Temple's inequality by Wick ordering in two dimensions

A particle in two dimensions has H = −∇² + V with V = x⁴/2 + y⁴/5 − xy/5 + y² (ħ²/2m = 1). E₀ is its lowest energy. Enclose E₀ from the mean and variance of H in a Gaussian.

Bounds are rounded outwards (lower ones down, upper ones up), and energy variances are rounded up. Gaps and percentages come from the rounded numbers as printed.

The ground state is unchanged by every reversal of coordinates that keeps V; let E₁ be the next such level. With V₀ = x² + y²,
  V − V₀ = (1/2)(x² − y²/3 − 1)² + (13/90)(y² − 15/13)² + (1/3)(xy − 3/10)² − 939/1300
V₀'s first such excited state is the one that grows as x² times its Gaussian, at 1 + 1 + 2 + 2 = 6, so E₁ ≥ 6 − 939/1300 > 26/5 = ρ. If E₁ ≥ ρ, then (H − E₀)(H − ρ) ≥ 0, so a state of mean energy η < ρ and variance σ² gives Temple's bounds η − σ²/(ρ − η) ≤ E₀ ≤ η.

If a Gaussian φ² gives x the variance α, the Wick powers :x²: = x² − α, :x³: = x³ − 3αx and :x⁴: = x⁴ − 6αx² + 3α² are orthogonal, with ⟨(:xⁿ:)²⟩ = n!αⁿ. Mixed powers are their products. In them, the constant term of Hφ/φ is η and the rest gives σ².

Take φ = e^(−x²/2 − y²/2), with variances (1/2, 1/2). Then
  Hφ/φ = x⁴/2 + y⁴/5 − x² − xy/5 + 2
    = (1/2):x⁴: + (1/5):y⁴: + (1/2):x²: − (1/5):xy: + (3/5):y²: + 81/40
  σ² = (1/2)²(3/2) + (1/5)²(3/2) + (1/2)²(1/2) + (1/5)²(1/4) + (3/5)²(1/2) ≤ 0.75
with 50% of that from :x⁴:. So η = 81/40 and E₀ ≥ 81/40 − 0.75/(26/5 − 81/40) = 9087/5080 > 1.788.

Take φ = e^(−5x²/8 − 5y²/8), with variances (2/5, 2/5). Then
  Hφ/φ = x⁴/2 + y⁴/5 − 25x²/16 − xy/5 − 9y²/16 + 5/2
    = (1/2):x⁴: + (1/5):y⁴: − (29/80):x²: − (1/5):xy: − (33/400):y²: + 993/500
  σ² = (1/2)²(384/625) + (1/5)²(384/625) + (29/80)²(8/25) + (1/5)²(4/25) + (33/400)²(8/25) ≤ 0.229
with 67% of that from :x⁴:. So η = 993/500 and E₀ ≥ 993/500 − 0.229/(26/5 − 993/500) > 1.914.

So 1.914 ≤ E₀ ≤ 1.986, a gap of 3.7% of the zero-point energy (1.96). Numerically (uncertified) E₀ ≈ 1.9583. On the same scale the lower bounds 1.788 and 1.914 miss it by 8.7% and 2.3%, and the upper bounds 2.025 and 1.986 by 3.4% and 1.4%.